An organic radical with 17 nuclei, in a field

An electron spin 1/2 has H = 200 Sᶻ + Σ A S·I (model values, MHz) with 4 × ¹H (I = 1/2, A = 60), 3 × ¹H (I = 1/2, A = 24), 4 × ¹³C (I = 1/2, A = 15), 2 × ¹³C (I = 1/2, A = 12) and 4 × ¹H (I = 1/2, A = −10). Bound the lowest energy E at M = Sᶻ + Σ Iᶻ = −6, 0 and 3.

Bounds are rounded outwards (lower ones down, upper ones up), and the pieces' minima and the coefficients in Hψ/ψ are rounded down. Gains and percentages come from the printed bounds.

A star of bonds has no sign problem, so by Perron–Frobenius each group's total spin K is maximal in the lowest state, K = (2, 3/2, 2, 1, 2). Give each a piece A S·K + βSᶻ − μm, with m = Sᶻ + Kᶻ. These sum to H − μM if Σβ = 200 + 4μ, and then E ≥ μM + the sum of their minima. Their lower Breit–Rabi levels are −A/4 − μm − ½√(A²(K+½)² + 2Aβm + β²), or AK/2 ± β/2 − μm in the stretched states m = ±(K+½). With μ = 0, β = (107, 44, 27, 22, 0) gives E ≥ −130.336 − 45.850 − 32.691 − 19.371 − 10.000 = −238.248 at every M.

Barta's bound is E ≥ min Hψ/ψ for any ψ > 0, with the off-diagonal elements made negative. View a group as 2K qubits with n up, and take ψ = Π zⁿ. To the diagonal energy, flip-flops add −Σ|A|z(2K − n)/2 with the electron up, and −Σ|A|n/(2z) with it down.

M = −6. The basis state Sᶻ = −1/2, Kᶻ = (1, −3/2, −2, −1, −2) gives E ≤ −(200 + 60×1 − 24×3/2 − 15×2 − 12×1 + 10×2)/2 = −101. With μ = −20 the minima are:
  A = 60, β = 94, at m = −1/2: −15 − 10 − ½√(150² − 5640 + 94²) ≥ −105.150
  A = 24, β = 37, at m = −1: −6 − 20 − ½√(48² − 1776 + 37²) ≥ −47.778
  A = 15, β = 28, at m = −5/2 (stretched): 15 − 14 − 50 ≥ −49.000
  A = 12, β = −3, at m = −1/2: −3 − 10 − ½√(18² + 36 + 3²) ≥ −22.605
  A = −10, β = −36, at m = −5/2 (stretched): −10 + 18 − 50 ≥ −42.000
So E ≥ −105.150 − 47.778 − 49.000 − 22.605 − 42.000 + 120 = −146.533. With z = (1.29, 0.29, 0.164, 0.127, 0.0857), Hψ/ψ is at least:
  electron up, Σn = 2: −162.398 + 68.7n₁ + 15.48n₂ + 8.73n₃ + 6.762n₄ − 4.572n₅, least at (0, 0, 0, 0, 2): −171.542
  electron down, Σn = 3: −11 − 53.256n₁ − 53.38n₂ − 53.232n₃ − 53.245n₄ − 53.344n₅, least at (0, 3, 0, 0, 0): −171.14
So E ≥ −171.542 by Barta. Diagonalizing 49 states certifies [−134.207, −134.206], with ⟨Kᶻ⟩ ≈ (0.45, −1.27, −1.90, −0.97, −1.98).

M = 0. The basis state Sᶻ = −1/2, Kᶻ = (2, 3/2, 0, −1, −2) gives E ≤ −(200 + 60×2 + 24×3/2 − 12×1 + 10×2)/2 = −182. With μ = −8 the minima are:
  A = 60, β = 51, at m = 3/2: −15 + 12 − ½√(150² + 9180 + 51²) ≥ −95.576
  A = 24, β = 53, at m = 0: −6 − ½√(48² + 53²) ≥ −41.753
  A = 15, β = 58, at m = −3/2: −3.75 − 12 − ½√(37.5² − 2610 + 58²) ≥ −38.990
  A = 12, β = 26, at m = −1/2: −3 − 4 − ½√(18² − 312 + 26²) ≥ −20.115
  A = −10, β = −20, at m = −5/2 (stretched): −10 + 10 − 20 ≥ −20.000
So E ≥ −95.576 − 41.753 − 38.990 − 20.115 − 20.000 = −216.434. With z = (1.7, 1.7, 1.7, 1, 1), Hψ/ψ is at least:
  electron up, Σn = 8: −337.2 + 81n₁ + 32.4n₂ + 20.25n₃ + 12n₄, least at (0, 0, 2, 2, 4): −272.7
  electron down, Σn = 9: −11 − 47.648n₁ − 19.059n₂ − 11.912n₃ − 12n₄, least at (4, 3, 0, 2, 0): −282.769
So E ≥ −282.769 by Barta. Diagonalizing 404 states certifies [−196.96, −196.95], with ⟨Kᶻ⟩ ≈ (1.82, 1.20, 0.05, −0.66, −1.98).

M = 3. The basis state Sᶻ = −1/2, Kᶻ = (2, 3/2, 2, 0, −2) gives E ≤ −(200 + 60×2 + 24×3/2 + 15×2 + 10×2)/2 = −203. With μ = −5 the minima are:
  A = 60, β = 86, at m = 3/2: −15 + 7.5 − ½√(150² + 15480 + 86²) ≥ −114.009
  A = 24, β = 37, at m = 1: −6 + 5 − ½√(48² + 1776 + 37²) ≥ −37.909
  A = 15, β = 46, at m = 1/2: −3.75 + 2.5 − ½√(37.5² + 690 + 46²) ≥ −33.701
  A = 12, β = 26, at m = −1/2: −3 − 2.5 − ½√(18² − 312 + 26²) ≥ −18.615
  A = −10, β = −15, at m = −5/2 (stretched): −10 + 7.5 − 12.5 ≥ −15.000
So E ≥ −114.009 − 37.909 − 33.701 − 18.615 − 15.000 − 15 = −234.234. With z = (2.1, 3.1, 5.5, 7.2, 1), Hψ/ψ is at least:
  electron up, Σn = 11: −624 + 93n₁ + 49.2n₂ + 48.75n₃ + 49.2n₄, least at (0, 3, 4, 0, 4): −281.4
  electron down, Σn = 12: −11 − 44.286n₁ − 15.871n₂ − 8.864n₃ − 6.834n₄, least at (4, 3, 4, 1, 0): −278.047
So E ≥ −281.4 by Barta. Diagonalizing 248 states certifies [−214.766, −214.765], with ⟨Kᶻ⟩ ≈ (1.94, 1.45, 1.77, 0.29, −1.99).

Each bound's distance from the upper end of E's enclosure, relative to that end's gain below the basis state. The last two bounds optimize a log ψ that is quadratic in the n's:
M | gain | pieces | Barta | quadratic, lower | quadratic, upper
−6 | 33.206 | 37% | 112% | −134.298 (0.28%) | −134.202 (0.012%)
0 | 14.95 | 130% | 574% | −201.30 (29%) | −196.79 (1.1%)
3 | 11.765 | 165% | 566% | −217.24 (21%) | −214.751 (0.12%)